Ising chain, with J₁, J₂, J₃ and h

An infinite chain has spins σ = ±1. The energy is the sum over i of w = J₁σᵢ₋₁σᵢ + J₂σᵢ₋₂σᵢ + J₃σᵢ₋₃σᵢ − hσᵢ. Bound the least energy per site, E₀, over all sequences, for (J₁, J₂, J₃, h) = (−1, 1, 2, 3), (−1, 4, 1, 5) and (8, −1, −7, 3).

A sequence is a walk v → v′ on 8 states, the last three symbols, and w(x) is the cost of appending x. For any function u, u(v′) − u(v) telescopes, so E₀ ≥ min [w + u(v′) − u(v)] over all steps. Any cycle's mean cost is an upper bound, and the best u reaches the minimum mean cycle.

For (−1, 1, 2, 3), no step is cheaper than appending + to −−+, so E₀ ≥ −1 − 1 − 2 − 3 = −7. Howard's policy iteration chooses one step p from each state, at first the cheapest. It keeps the best cycle, reroutes the states that miss it, and solves u(v) = w − (cycle mean) + u(v′) along p. The next round takes the steps of least w + u(v′). The table gives each round's p, after rerouting, and its u.

v | w(+) | w(−) | p₁ | u₁ | p₂ | u₂
+++ | −1 | 1 | + | 0 | − | 0
++− | 1 | −1 | − | −10 | − | −11/3
+−+ | −3 | 3 | + | −6 | + | −8/3
+−− | −1 | 1 | + | −10 | − | −16/3
−++ | −5 | 5 | + | −4 | + | −7/3
−+− | −3 | 3 | + | −8 | + | −3
−−+ | −7 | 7 | + | −10 | + | −20/3
−−− | −5 | 5 | + | −14 | + | −9

Gaps are relative to the full range of the energy per site, from the minimum to the maximum mean cycle, 23/3.
Round 1: repeating (+) gives E₀ ≤ −1. The worst step, +++ → ++−, gives E₀ ≥ 1 − 10 = −9, a gap of 104%.
Round 2: repeating (−−−+++) gives E₀ ≤ −8/3. Take u = u₂. Then no excess Δ = w + u(v′) − u(v) + 8/3 is negative:

v | u | Δ(+) | Δ(−)
+++ | 0 | 5/3 | 0
++− | −11/3 | 14/3 | 0
+−+ | −8/3 | 0 | 16/3
+−− | −16/3 | 1/3 | 0
−++ | −7/3 | 0 | 19/3
−+− | −3 | 0 | 10/3
−−+ | −20/3 | 0 | 40/3
−−− | −9 | 0 | 23/3

Δ vanishes along −−− → −−+ → −++ → +++ → ++− → +−− → −−−, which repeats (+++−−−), so E₀ = (J₁ − J₂ − 3J₃)/3 = −8/3. No other cycle ties. A cheapest fault, …(+++−−−) +++−−+++−−− (+++−−−)…, pays 1/3 on +−− → −−+. Now vary h ≥ 0 alone. As E₀ is concave, certificates at the crossings and limits (not shown) prove the whole table.

a ground state | E₀ | range
(+++−−−) | −8/3 | 0 ≤ h ≤ 10/3
(+++−−) | (−10 − h)/5 | 10/3 ≤ h ≤ 5
(+) | 2 − h | h ≥ 5

For (−1, 4, 1, 5), no step is cheaper than appending + to −−+, so E₀ ≥ −1 − 4 − 1 − 5 = −11.

v | w(+) | w(−) | p₁ | u₁ | p₂ | u₂ | p₃ | u₃
+++ | −1 | 1 | + | 0 | − | 5 | − | 0
++− | 1 | −1 | − | −18 | − | 0 | − | −26/5
+−+ | −9 | 9 | + | −10 | + | 2 | + | −18/5
+−− | −7 | 7 | + | −18 | + | −3 | + | −42/5
−++ | −3 | 3 | + | −2 | − | 7 | + | 6/5
−+− | −1 | 1 | + | −10 | − | 2 | − | −16/5
−−+ | −11 | 11 | + | −12 | + | 0 | + | −28/5
−−− | −9 | 9 | + | −20 | + | −5 | + | −52/5

Gaps are relative to the full range, 66/5.
Round 1: repeating (+) gives E₀ ≤ −1. The worst step, +++ → ++−, gives E₀ ≥ 1 − 18 = −17, a gap of 121%.
Round 2: repeating (−++−) gives E₀ ≤ −4. The worst step, −++ → +++, gives E₀ ≥ −3 + 5 − 7 = −5, a gap of 7.6%.
Round 3: repeating (−−+++) gives E₀ ≤ −21/5. Take u = u₃. Then no excess Δ = w + u(v′) − u(v) + 21/5 is negative:

v | u | Δ(+) | Δ(−)
+++ | 0 | 16/5 | 0
++− | −26/5 | 34/5 | 0
+−+ | −18/5 | 0 | 68/5
+−− | −42/5 | 0 | 46/5
−++ | 6/5 | 0 | 4/5
−+− | −16/5 | 14/5 | 0
−−+ | −28/5 | 0 | 88/5
−−− | −52/5 | 0 | 66/5

Δ vanishes along +−− → −−+ → −++ → +++ → ++− → +−−, which repeats (+++−−), so E₀ = (J₁ − 3J₂ − 3J₃ − h)/5 = −21/5. No other cycle ties. A cheapest fault, …(+++−−) ++−− (+++−−)…, pays 4/5 on −++ → ++−. Now vary h ≥ 0 alone.

a ground state | E₀ | range
(++−−) | −4 | 0 ≤ h ≤ 4
(+++−−) | (−16 − h)/5 | 4 ≤ h ≤ 9
(+) | 4 − h | h ≥ 9

For (8, −1, −7, 3), no step is cheaper than appending + to ++−, so E₀ ≥ −8 − 1 − 7 − 3 = −19.

v | w(+) | w(−) | p₁ | u₁
+++ | −3 | 3 | − | 40/3
++− | −19 | 19 | + | 0
+−+ | −1 | 1 | + | 26/3
+−− | −17 | 17 | + | 14/3
−++ | 11 | −11 | − | −2/3
−+− | −5 | 5 | + | 14
−−+ | 13 | −13 | − | 34/3
−−− | −3 | 3 | + | 56/3

Round 1: repeating (++−) gives E₀ ≤ −31/3. Take u = u₁. Then no excess Δ = w + u(v′) − u(v) + 31/3 is negative:

v | u | Δ(+) | Δ(−)
+++ | 40/3 | 22/3 | 0
++− | 0 | 0 | 34
+−+ | 26/3 | 0 | 50/3
+−− | 14/3 | 0 | 124/3
−++ | −2/3 | 106/3 | 0
−+− | 14 | 0 | 6
−−+ | 34/3 | 34/3 | 0
−−− | 56/3 | 0 | 40/3

Δ vanishes along ++− → +−+ → −++ → ++−, which repeats (++−), so E₀ = (3J₃ − J₁ − J₂ − h)/3 = −31/3. No other cycle ties. A cheapest fault, …(++−) +−++− (++−)…, pays 50/3 on +−+ → −+−. Now vary J₂ alone.

a ground state | E₀ | range
(+) | J₂ − 2 | J₂ ≤ −13/2
(++−) | (−32 − J₂)/3 | −13/2 ≤ J₂ ≤ 16
(++−−) | −J₂ | J₂ ≥ 16